An infinite chain with unequal bonds of RbH, with a cell of 11.2 bohr and model ions

The chain runs along x with period a = 11.2 bohr, and each cell holds Rb at (0, 0, 0) and H at (0.4, 0, 0), given as (x/a, y, z) with y and z in bohr. The atoms are clamped model ions, with Z = 1, r_c = 2.2 for Rb, and Z = 1, r_c = 0 for H (a bare nucleus). They repel as point charges, and attract an electron by −Z[erf(2r/r_c + 2) + erf(2r/r_c − 2)]/2r. Electrons, N = 2 per cell, move in all of three-dimensional space with kinetic energy p²/2 and repulsion 1/r (atomic units). Bound the ground-state energy per cell, e, in the limit of long periodic supercells. Then do the same for a second geometry (zigzag chain), with N = 2. That chain runs along x with period a = 8.4 bohr, and each cell holds Rb at (0, 1.25, 0) and H at (1/2, −1.25, 0), given as (x/a, y, z) with y and z in bohr.

Bounds are rounded outwards (lower ones down, upper ones up). Gaps, percentages and bounds on energy differences come from the printed numbers.

From below. Replace the repulsion by erf(r/s)/r with s = 3, which is smaller and has a positive Fourier transform. Its energy then lies above its tangent at any reference charge (Onsager). Neutralize each ion by Gaussian clouds ∝ exp(−r²/w²), with the charges Rb 1 (w = 3.6); H 0.8 (w = 0.66) + 0.2 (w = 1.1). The electrons become independent, and a cloud of charge q adds q erf(r/√(w² + s²))/r to its ion's potential, which makes it short-ranged:

r | 0.9 | 2 | 4 | 6 | 8
Rb | 0.19 | 0.028 | −0.054 | −0.012 | −0.0020
H | −0.76 | −0.18 | −0.017 | −0.0010 | ≈ 0

The constants per cell are −N/(s√π) = −0.3761 for the electrons' self-energy, −0.2724 for the clouds', and 0.0482 from the leftover repulsions Σqq′ erfc(d/√(w² + w′² + s²))/d between sites at distance d. They come from these pairs, at unrounded d:

pair | d | number per cell | energy
Rb–H | 4.480 | 1 | 0.0407
Rb–H | 6.720 | 1 | 0.0068
Rb–Rb | 11.20 | 1 | 0.0007
others | – | – | 3×10⁻⁷

Neumann walls can only lower the levels, so cut space at a centred tube of cross-section 11 × 11. Outside it the potential exceeds −0.020, so nothing there lies below the Fermi level, −0.216. Each screened ion's potential is negative from the walls on, so adding its mirror images lowers the potential inside and makes it periodic. Those bands are certified with 4557 cosine and plane waves, where a Schur complement for the others costs 0.020, and on 23 k-points, where concavity in k costs 0.00015. With both allowances they sum to at least −0.4343, and the occupied ones, with all but the farthest waves' part of that complement, are:

band | parity | near k = 0 | sampled range | electrons | energy
1 | even in y, even in z | −0.216 | about −0.216 | 2 | −0.4319
Concavity, the farthest waves and rounding take off another 0.0024.

From above. Take Bloch orbitals that vanish on the walls (3914 waves, periodic parts frozen around each of 8 k-points). Confining the electric field to the tube can only raise its energy (Thomson), which bounds the electrostatics by an Ewald sum over mirror images, whose cores only repel. The freezing damps exchange at separation r by no more than a factor 1 − (r/49)², and what lies beyond is negative and dropped.

trial state | kinetic | ions and Hartree ≤ | exchange ≤ | e ≤ | time
unpolarized | 0.5431 | −0.7963 | −0.4358 | −0.689 | 5 s

The lower bound depends on the clouds as follows, each with its own s. The sums list the three constants in the order above, and gaps are relative to the trial state's exchange energy.

clouds | s | constants + bands | e ≥ | gap to −0.689, over 0.4358 | time
points (w = 0) | 4 | −0.2821 − 0.2821 + 0.0279 − 0.5293 | −1.066 | 87% | 29 s
Rb 1 (w = 3.6); H 1 (w = 0.88) | 3.1 | −0.3640 − 0.2635 + 0.0504 − 0.4593 | −1.037 | 80% | 28 s
Rb 1 (w = 3.6); H 0.8 (w = 0.66) + 0.2 (w = 1.1) | 3 | −0.3761 − 0.2724 + 0.0482 − 0.4343 | −1.035 | 79% | 29 s

At fixed clouds, s trades two losses, measured here in the best trial state: the dropped repulsion erfc(r/s)/r, mirror images included, and the energy of the density's fluctuations about its mean.

s | dropped repulsion | fluctuations | constants + bands | e ≥
1.4 | 0.0638 | 0.434 | −0.8060 − 0.4273 + 0.0266 − 0.0690 | −1.276
2.1 | 0.110 | 0.211 | −0.5373 − 0.3416 + 0.0342 − 0.2279 | −1.073
3 | 0.162 | 0.102 | −0.3761 − 0.2724 + 0.0482 − 0.4343 | −1.035
3.8 | 0.200 | 0.0596 | −0.2969 − 0.2316 + 0.0635 − 0.5802 | −1.046
4.5 | 0.230 | 0.0397 | −0.2508 − 0.2049 + 0.0786 − 0.6867 | −1.064

The walls can also be moved in. The spreads are the electrons' uncertified rms y and z.

tube | potential outside ≥ | e ≥ (Neumann) | spread | e ≤ (Dirichlet) | spread
7 × 7 | −0.12 | −1.100 | 1.23, 1.23 | −0.584 | 1.05, 1.05
9 × 9 | −0.048 | −1.046 | 1.18, 1.18 | −0.665 | 1.24, 1.24
11 × 11 | −0.020 | −1.035 | 1.13, 1.13 | −0.689 | 1.37, 1.37

So −1.035 ≤ e ≤ −0.689, a gap of 0.173 per electron. Per cell it is 79% of the trial exchange energy and 50% of the upper bound's size. Narrowing the tube to 7 × 7 costs 0.065 below and 0.105 above. At s = 3 the two losses make up 46.8% and 29.5% of the gap, and the band sum's allowances 5.8%, which leaves 17.9% for the rest.

The second chain. With s = 2.9 and the clouds Rb 1 (w = 3.5); H 0.8 (w = 0.66) + 0.2 (w = 1.1), the pair terms include 0.0547 from 2 Rb–H at 4.888 and 0.0046 from 1 Rb–Rb at 8.400. In a tube of 14 × 11, the floor outside is −0.019 and the bands fill to −0.214:

band | parity | near k = 0 | sampled range | electrons | energy
1 | even in z | −0.220 | −0.220 to −0.214 | 2 | −0.4334
Concavity, the farthest waves and rounding take off another 0.0038.

trial state | kinetic | ions and Hartree ≤ | exchange ≤ | e ≤ | time
unpolarized | 0.5348 | −0.7981 | −0.4220 | −0.685 | 12 s

clouds | s | constants + bands | e ≥ | gap to −0.685, over 0.4220 | time
points (w = 0) | 3.7 | −0.3050 − 0.3050 + 0.0256 − 0.4947 | −1.080 | 94% | 46 s
Rb 1 (w = 3.5); H 1 (w = 0.88) | 3 | −0.3761 − 0.2712 + 0.0624 − 0.4643 | −1.050 | 86% | 47 s
Rb 1 (w = 3.5); H 0.8 (w = 0.66) + 0.2 (w = 1.1) | 2.9 | −0.3891 − 0.2807 + 0.0593 − 0.4372 | −1.048 | 86% | 55 s

s | dropped repulsion | fluctuations | constants + bands | e ≥
1.3 | 0.0542 | 0.500 | −0.8680 − 0.4459 + 0.0310 − 0.0476 | −1.331
2 | 0.0984 | 0.240 | −0.5642 − 0.3542 + 0.0408 − 0.2147 | −1.093
2.9 | 0.150 | 0.115 | −0.3891 − 0.2807 + 0.0593 − 0.4372 | −1.048
3.6 | 0.186 | 0.0718 | −0.3134 − 0.2423 + 0.0775 − 0.5786 | −1.057
4.3 | 0.219 | 0.0476 | −0.2624 − 0.2133 + 0.0982 − 0.6993 | −1.077

tube | potential outside ≥ | e ≥ (Neumann) | spread | e ≤ (Dirichlet) | spread
10 × 7 | −0.12 | −1.086 | 1.70, 1.20 | −0.619 | 1.59, 1.07
12 × 9 | −0.046 | −1.054 | 1.65, 1.16 | −0.669 | 1.71, 1.25
14 × 11 | −0.019 | −1.048 | 1.62, 1.12 | −0.685 | 1.80, 1.39

So −1.048 ≤ e ≤ −0.685, a gap of 0.182 per electron. Per formula unit, the second energy minus the first lies between −0.359 and 0.350, though the upper bounds alone differ by 0.004.